Density-matrix bounds for HPF⁺ as the orbital space grows

The model geometry is Cs, with these bond lengths in Å: P–F 1.55; P–H 1.44. Angle: H–P–F 97°. H(M) is the Coulomb Hamiltonian of 10 electrons in the 5 highest filled orbitals of restricted Hartree–Fock/cc-pVDZ and the first M − 5 of their MP2 natural virtual orbitals, with 7 inner orbitals (6 a′, 1 a″) kept full. This finite model is defined by its integrals in double precision, and its lower bounds say nothing about the continuum.

Orbitals (Cs labels; main atomic weights; outer means beyond the valence shells):
1 (a′): σ(P–F, P–H); P 3s 40%, F 2p 39%
2 (a′): in-plane π(P–F); F 2p 80%, P 3p 13%
3 (a″): F 2pπ
4 (a′): mixed; F 2p 51%, P 3s 18%
5 (a′): mixed; P 3p 53%, H 1s 18%
6 (a″): P 3pπ
7 (a′): σ*(P–F); P 3p 48%, F 2p 12%, non-valence 31%
8 (a′), 9 (a′): partly outer
10 (a″): outer

E(M) is its lowest singlet eigenvalue, in millihartree (mEh) from the Hartree–Fock determinant Φ, at −440.4083 hartree. How tight are the lower bounds at M = 6, 7, 8, 9 and 10, and does a bound for one space hold in the next?

Energy bounds are rounded outwards (lower ones down, upper ones up), and the tabulated MP2, CCSD and CCSD(T) energies towards E. The gaps and percentages that follow come from the printed numbers, and are rounded up where marked ≤.

⟨H⟩ is linear in the one- and two-electron density matrices (the moments), so its minimum under conditions that every state obeys is a lower bound, here certified in interval arithmetic. The minimizing moments are called the optimum. With annihilators a, occupations n = a†a and their total N, ⟨B†B⟩ ≥ 0 for any linear combination B of monomials aa (D), a†a† (Q) or a†a (G). For aaa (T1) or a†aa (T2), the three-electron terms cancel in ⟨B†B + BB†⟩ ≥ 0. The moments are spin-invariant, and obey the sum rules ⟨X(N − 10)⟩ = ⟨XS_z⟩ = 0 for X = 1 or a†a.

The MP2 occupations of orbitals 6 to 10 are 0.033, 0.027, 0.021, 0.013, 0.011. Full CI gives the trial states Ψ, which are numerically exact.
M | determinants | totally symmetric singlet functions | distinct moments | E ≤
6 | C(6,5)² = 36 | 13 | 204 | −14.4994
7 | C(7,5)² = 441 | 106 | 365 | −50.4953
8 | C(8,5)² = 3,136 | 616 | 616 | −84.741
9 | C(9,5)² = 15,876 | 2,744 | 990 | −106.407
10 | C(10,5)² = 63,504 | 9,800 | 1,391 | −133.55

Lower bounds, each with its gap over the correlation energy −E(M) and its seconds (– was not run):
M | DQ | DQG | DQG+T1 | DQG+T1+T2
6 | −14.4995 (≤ 0.00069%, 0.03) | −14.4995 (≤ 0.00069%, 0.07) | −14.4995 (≤ 0.00069%, 0.1) | −14.4995 (≤ 0.00069%, 0.5)
7 | −157.1 (211%, 0.06) | −52.299 (3.6%, 0.1) | −51.462 (1.9%, 0.2) | −50.5413 (0.091%, 1.6)
8 | −461 (444%, 0.1) | −91.38 (7.8%, 0.2) | −89.04 (5.1%, 0.5) | −84.956 (0.25%, 4.3)
9 | −701 (559%, 0.4) | −120.56 (13%, 0.7) | −112.49 (5.7%, 1.4) | −106.738 (0.31%, 13)
10 | −1275 (855%, 0.7) | −154.1 (15%, 1.1) | −141.69 (6.1%, 2.9) | –
At M = 6 there are only two holes, for which Q is exact.

At M = 7 (moments are uncertified), the DQG optimum violates T2, for example on orbitals 3 [F 2pπ] and 6 [P 3pπ]. For B = a†₆↓a₆↑a₃↑ (braces are anticommutators), {B†, B} = n₃↑n₆↑(1−n₆↓) + (1−n₃↑)(1−n₆↑)n₆↓ = n₆↓ + n₃↑n₆↑ − n₃↑n₆↓ − n₆↑n₆↓ has the mean 0.00017 in Ψ, but −0.00018 in that optimum. Alone, this inequality gives E ≥ −52.296, closing 0.2% of the gap.

At M = 8, the DQG optimum violates T1, for example on orbitals 1 [σ(P–F, P–H)], 2 [in-plane π(P–F)], 4, 5 [mixed] and 8 [partly outer]. Take B₁ = a₈↑a₂↑a₁↑, B₂ = a₈↑a₅↑a₂↑ and B₃ = a₈↑a₄↑a₂↑.
rounded mean of | Ψ | DQG
{B₁†, B₁} = n₁↑n₂↑n₈↑ + (1−n₁↑)(1−n₂↑)(1−n₈↑) = 1 − n₁↑ − n₂↑ − n₈↑ + n₁↑n₂↑ + n₁↑n₈↑ + n₂↑n₈↑ | 0.00402 | 0.00342
{B₂†, B₂} = n₂↑n₅↑n₈↑ + (1−n₂↑)(1−n₅↑)(1−n₈↑) | 0.00298 | 0.00262
{B₃†, B₃} = n₂↑n₄↑n₈↑ + (1−n₂↑)(1−n₄↑)(1−n₈↑) | 0.00192 | 0.00104
{B₁†, B₂} = −[n₂↑n₈↑ − (1−n₂↑)(1−n₈↑)]a†₁↑a₅↑ = (1 − n₂↑ − n₈↑)a†₁↑a₅↑ | −0.00020 | 0.00001
{B₁†, B₃} = −[n₂↑n₈↑ − (1−n₂↑)(1−n₈↑)]a†₁↑a₄↑ = (1 − n₂↑ − n₈↑)a†₁↑a₄↑ | −0.00084 | −0.00132
{B₂†, B₃} = [n₂↑n₈↑ − (1−n₂↑)(1−n₈↑)]a†₅↑a₄↑ = −(1 − n₂↑ − n₈↑)a†₅↑a₄↑ | −0.00147 | −0.00158
For B = B₁ + B₂ + 2B₃, the last column gives ⟨B†B + BB†⟩ = 0.00342 + 0.00262 + 4×0.00104 + 2×0.00001 − 4×0.00132 − 4×0.00158 = −0.00138, against 0.00504 in Ψ. Alone, this 3×3 block gives E ≥ −91.36, closing 0.3% of the gap.

At M = 8, the DQG optimum violates T2, for example on orbitals 2 [in-plane π(P–F)], 3 [F 2pπ], 4, 5 [mixed], 6 [P 3pπ] and 8 [partly outer]. Take B₁ = a†₅↓a₈↑a₃↑, B₂ = a†₄↓a₈↑a₃↑, B₃ = a†₂↓a₈↑a₃↑ and B₄ = a†₈↓a₈↑a₆↑.
rounded mean of | Ψ | DQG
{B₁†, B₁} = n₃↑(1−n₅↓)n₈↑ + (1−n₃↑)n₅↓(1−n₈↑) = n₅↓ − n₃↑n₅↓ + n₃↑n₈↑ − n₅↓n₈↑ | 0.01271 | 0.01367
{B₂†, B₂} = n₃↑(1−n₄↓)n₈↑ + (1−n₃↑)n₄↓(1−n₈↑) | 0.01200 | 0.01362
{B₃†, B₃} = (1−n₂↓)n₃↑n₈↑ + n₂↓(1−n₃↑)(1−n₈↑) | 0.01198 | 0.01349
{B₄†, B₄} = n₆↑n₈↑(1−n₈↓) + (1−n₆↑)(1−n₈↑)n₈↓ | 0.00514 | 0.00320
{B₁†, B₂} = −[n₃↑n₈↑ − (1−n₃↑)(1−n₈↑)]a†₄↓a₅↓ = (1 − n₃↑ − n₈↑)a†₄↓a₅↓ | 0.00050 | 0.00047
{B₁†, B₃} = −[n₃↑n₈↑ − (1−n₃↑)(1−n₈↑)]a†₂↓a₅↓ = (1 − n₃↑ − n₈↑)a†₂↓a₅↓ | −0.00018 | 0.00046
{B₁†, B₄} = [n₈↑ + (1−n₈↑)]a†₃↑a†₈↓a₆↑a₅↓ = a†₃↑a†₈↓a₆↑a₅↓ | −0.00263 | −0.00273
{B₂†, B₃} = −[n₃↑n₈↑ − (1−n₃↑)(1−n₈↑)]a†₂↓a₄↓ = (1 − n₃↑ − n₈↑)a†₂↓a₄↓ | 0.00054 | 0.00078
{B₂†, B₄} = [n₈↑ + (1−n₈↑)]a†₃↑a†₈↓a₆↑a₄↓ = a†₃↑a†₈↓a₆↑a₄↓ | −0.00423 | −0.00443
{B₃†, B₄} = [n₈↑ + (1−n₈↑)]a†₃↑a†₈↓a₆↑a₂↓ = a†₃↑a†₈↓a₆↑a₂↓ | −0.00529 | −0.00531
For B = B₁ + B₂ + 2B₃ + 5B₄, the last column gives ⟨B†B + BB†⟩ = 0.01367 + 0.01362 + 4×0.01349 + 25×0.00320 + 2×0.00047 + 4×0.00046 − 10×0.00273 + 4×0.00078 − 10×0.00443 − 20×0.00531 = −0.01065, against 0.02917 in Ψ. Alone, this 4×4 block gives E ≥ −91.35, closing 0.5% of the gap.

At M = 9, the DQG optimum violates T1, for example on orbitals 2 [in-plane π(P–F)], 4, 5 [mixed] and 8, 9 [partly outer]. Take B₁ = a₈↑a₅↑a₂↑ and B₂ = a₉↑a₅↑a₄↑.
rounded mean of | Ψ | DQG
{B₁†, B₁} = n₂↑n₅↑n₈↑ + (1−n₂↑)(1−n₅↑)(1−n₈↑) = 1 − n₂↑ − n₅↑ − n₈↑ + n₂↑n₅↑ + n₂↑n₈↑ + n₅↑n₈↑ | 0.0037 | 0.0030
{B₂†, B₂} = n₄↑n₅↑n₉↑ + (1−n₄↑)(1−n₅↑)(1−n₉↑) | 0.0024 | 0.0003
{B₁†, B₂} = [n₅↑ + (1−n₅↑)]a†₂↑a†₈↑a₉↑a₄↑ = a†₂↑a†₈↑a₉↑a₄↑ | 0.0019 | 0.0018
In the last column the cross term's size exceeds the Cauchy–Schwarz limit √(0.0030×0.0003) = 0.0009. For B = B₁ − 2B₂, ⟨B†B + BB†⟩ = 0.0030 + 4×0.0003 − 4×0.0018 = −0.0030, against 0.0057 in Ψ. Alone, this 2×2 block gives E ≥ −120.54, closing 0.1% of the gap.

The best bounds enclose the fall in E at each step. The last two columns name the first trial state that lies below the smaller space's lower bound.
step | at least | at most | undercuts DQG | undercuts DQ
6 → 7 | −14.4995 − (−50.4953) = 35.9958 | −14.4994 − (−50.5413) = 36.0419 | M = 7 | M = 7
7 → 8 | −50.5413 − (−84.741) = 34.1997 | −50.4953 − (−84.956) = 34.4607 | M = 8 | none here
8 → 9 | −84.956 − (−106.407) = 21.451 | −84.741 − (−106.738) = 21.997 | M = 9 | none here
9 → 10 | −106.738 − (−133.55) = 26.812 | −106.407 − (−141.69) = 35.283 | M = 10 | none here
So a bound does not carry over: the best one for M = 6, 7, 8 or 9 is provably false in the next space.

Floating-point approximations, and the side of E(M) on which the bounds put them:
M | MP2 | CCSD | CCSD(T)
6 | −10.9 above | −14.4994 undecided | −14.4994 undecided
7 | −43.2 above | −48.72 above | −50.300 above
8 | −81.9 above | −81.6 above | −84.905 undecided
9 | −99.2 above | −103.5 above | −106.392 above
10 | −118.4 above | −131.0 above | −133.24 above
With all 25 virtual orbitals, MP2 gives −232.5.